Classical Heisenberg spins on the square lattice, with J₁, J₂, J₃, J₄ and J₅

The infinite square lattice consists of the integer points (x, y), with metric R² = x² + y². Each site has a classical unit vector S in three dimensions, and H = Σ J Sᵢ·Sⱼ, counting each pair once, with couplings labelled by symmetry class.

class | R² | example | pairs per site
1 | 1 | (0,0) to (1,0) | 2
2 | 2 | (0,0) to (1,1) | 2
3 | 4 | (0,0) to (2,0) | 2
4 | 5 | (0,0) to (2,1) | 4
5 | 8 | (0,0) to (2,2) | 2

Bound the ground-state energy per site, E₀, for (J₁, J₂, J₃, J₄, J₅) = (−6, −1, 1, 1, −1), (−6, −6, −5, 5, 1), (4, 2, 1, 1, 1) and (−12, 7, 1, 1, −3).

The Luttinger–Tisza method relaxes |S| = 1 on every site to ⟨|S|²⟩ = 1 on average. The energy is then a quadratic form in Fourier modes, so E₀ ≥ min λ(k), where λ is Λ = ½ Σ J e^(ik·r), summed over the separations r. Here k·r = ux + vy.
Λ = J₁(cos u + cos v) + 2J₂ cos u cos v + J₃(cos 2u + cos 2v) + 2J₄(cos 2u cos v + cos u cos 2v) + 2J₅ cos 2u cos 2v

Symmetric points of the zone give:
k₁ = (0°, 0°): 2J₁ + 2J₂ + 2J₃ + 4J₄ + 2J₅
k₂ = (180°, 0°): 2J₃ + 2J₅ − 2J₂
k₃ = (180°, 180°): 2J₂ + 2J₃ + 2J₅ − 2J₁ − 4J₄

For (−6, −1, 1, 1, −1), in terms of each class's mean C = ⟨Sᵢ·Sⱼ⟩, the energy per site is E = −12C₁ − 2C₂ + 2C₃ + 4C₄ − 2C₅ ≥ −22. A squared sum of the spins a, b, c, … of a cluster is never negative, and averaging it over the cluster's symmetry images constrains these means. Brackets give the classes of its pairs.
On the straight row a (0,0), b (1,0), c (2,0) [ab, bc in class 1; ac in 3], ⟨|a − 2b + c|²⟩ = 6 − 8C₁ + 2C₃, so L₁ = 3 − 4C₁ + C₃ ≥ 0.
On the 4-site cluster a (1,0), b (2,0), c (0,1), d (0,2) [ab, cd in 1; ac in 2; ad, bc in 4; bd in 5], ⟨|a − b − c + d|²⟩ = 4 − 4C₁ − 2C₂ + 4C₄ − 2C₅, so L₂ = 2 − 2C₁ − C₂ + 2C₄ − C₅ ≥ 0. So E + 10 = 2L₁ + 2L₂ ≥ 0.
In floating point, λ = −10, 2, 6 at the symmetric points. The least found is −10, at k₁.
Collinear spins at azimuth k·r on the site at r, with k = (0°, 0°), all at polar angle 90° (as whenever none is given), have C = (1, 1, 1, 1, 1) and E = −10. So E₀ = −10. Relative to the size of the upper bound, the gaps were 120% (bonds) and 0 (squares).

For (−6, −6, −5, 5, 1), E = −12C₁ − 12C₂ − 10C₃ + 20C₄ + 2C₅ ≥ −56.
On (0,0), (1,0), (2,1) [ab in 1; bc in 2; ac in 4], ⟨|a − b + 2c|²⟩ = 6 − 2C₁ − 4C₂ + 4C₄, so L₃ = 3 − C₁ − 2C₂ + 2C₄ ≥ 0.
On (0,0), (1,1), (2,2) [ab, bc in 2; ac in 5], ⟨|a − 2b + c|²⟩ = 6 − 8C₂ + 2C₅, so L₄ = 3 − 4C₂ + C₅ ≥ 0.
On the rectangle a (0,0), b (2,0), c (0,1), d (2,1) [ac, bd in 1; ab, cd in 3; ad, bc in 4], ⟨|a − b − c + d|²⟩ = 4 − 4C₁ − 4C₃ + 4C₄, so L₅ = 1 − C₁ − C₃ + C₄ ≥ 0. So E + 28 = 2L₃ + 2L₄ + 10L₅ + 6(1 + C₄) ≥ 0.
Here λ = −12, 4, −28 at the symmetric points. The least found is −28, at k₃.
Collinear spins with k = (180°, 180°) have C = (−1, 1, 1, −1, 1) and E = −28. So E₀ = −28. The gaps were 100% (bonds) and 0 (squares). The lower bound used only ⟨|S|²⟩ = 1, so it holds for every mode. The uniform mode has eigenvalue −12, so at magnetization M, E ≥ −28 + 16M², and a field h ≥ 32, which adds −hM, saturates the spins.

For (4, 2, 1, 1, 1), E = 8C₁ + 4C₂ + 2C₃ + 4C₄ + 2C₅ ≥ −20.
On the square a (0,0), b (1,0), c (0,1), d (1,1) [ab, ac, bd, cd in 1; ad, bc in 2], ⟨|a + b + c + d|²⟩ = 4 + 8C₁ + 4C₂, so L₆ = 1 + 2C₁ + C₂ ≥ 0.
On a (0,0), b (1,0), c (2,0), d (0,1), e (0,2) [ab, ad, bc, de in 1; bd in 2; ac, ae in 3; be, cd in 4; ce in 5], L₇ = ⟨|a + b + c + d + e|²⟩ = 5 + 8C₁ + 2C₂ + 4C₃ + 4C₄ + 2C₅ ≥ 0.
On a (0,0), b (1,0), c (0,1), d (1,1), e (2,1), f (1,2), g (2,2) [ab, ac, bd, cd, de, df, eg, fg in 1; ad, bc, be, cf, dg, ef in 2; bf, ce in 3; ae, af, bg, cg in 4; ag in 5], L₈ = ⟨|2a + b + c + d + e + f + 2g|²⟩ = 13 + 24C₁ + 16C₂ + 4C₃ + 16C₄ + 8C₅ ≥ 0. So E + 9/2 = (2/3)L₆ + (1/3)L₇ + (1/6)L₈ ≥ 0.
Here λ = 20, 0, −4 at the symmetric points. A numerical search suggests the line k = (180°, q). Along it, with t = cos q, λ = 2t² + 2t − 4, which is least at t = −1/2, where it is −9/2. The least found is −9/2, at k = (180°, 120°).
Coplanar spins with k = (180°, 120°) have C = (−3/4, 1/2, 1/4, 0, −1/2) and E = −9/2. So E₀ = −9/2. The gaps were 344% (bonds) and 0 (squares).

For (−12, 7, 1, 1, −3), E = −24C₁ + 14C₂ + 2C₃ + 4C₄ − 6C₅ ≥ −50.
On the square a (0,−1), b (−1,0), c (1,0), d (0,1) [ab, ac, bd, cd in 2; ad, bc in 3], ⟨|a + b + c + d|²⟩ = 4 + 8C₂ + 4C₃, so L₉ = 1 + 2C₂ + C₃ ≥ 0.
On a (0,0), b (1,0), c (0,1), d (2,2) [ab, ac in 1; bc in 2; bd, cd in 4; ad in 5], ⟨|b + c + 2d − 2a|²⟩ = 10 − 8C₁ + 2C₂ + 8C₄ − 8C₅, so L₁₀ = 5 − 4C₁ + C₂ + 4C₄ − 4C₅ ≥ 0.
On a (0,0), b (1,0), c (2,0), d (0,1), e (1,1) [ab, ad, bc, be, de in 1; ae, bd, ce in 2; ac in 3; cd in 4], ⟨|2b + 2d − a − c − 2e|²⟩ = 14 − 28C₁ + 16C₂ + 2C₃ − 4C₄, so L₁₁ = 7 − 14C₁ + 8C₂ + C₃ − 2C₄ ≥ 0. So E + 18 = (1/2)L₅ + (5/4)L₉ + (3/2)L₁₀ + (5/4)L₁₁ ≥ 0.
Here λ = −10, −18, 30 at the symmetric points. The least found is −18, at k₂.
Collinear spins with k = (180°, 0°) have C = (0, −1, 1, 0, 1) and E = −18. So E₀ = −18. The gaps were 178% (bonds) and 0 (squares).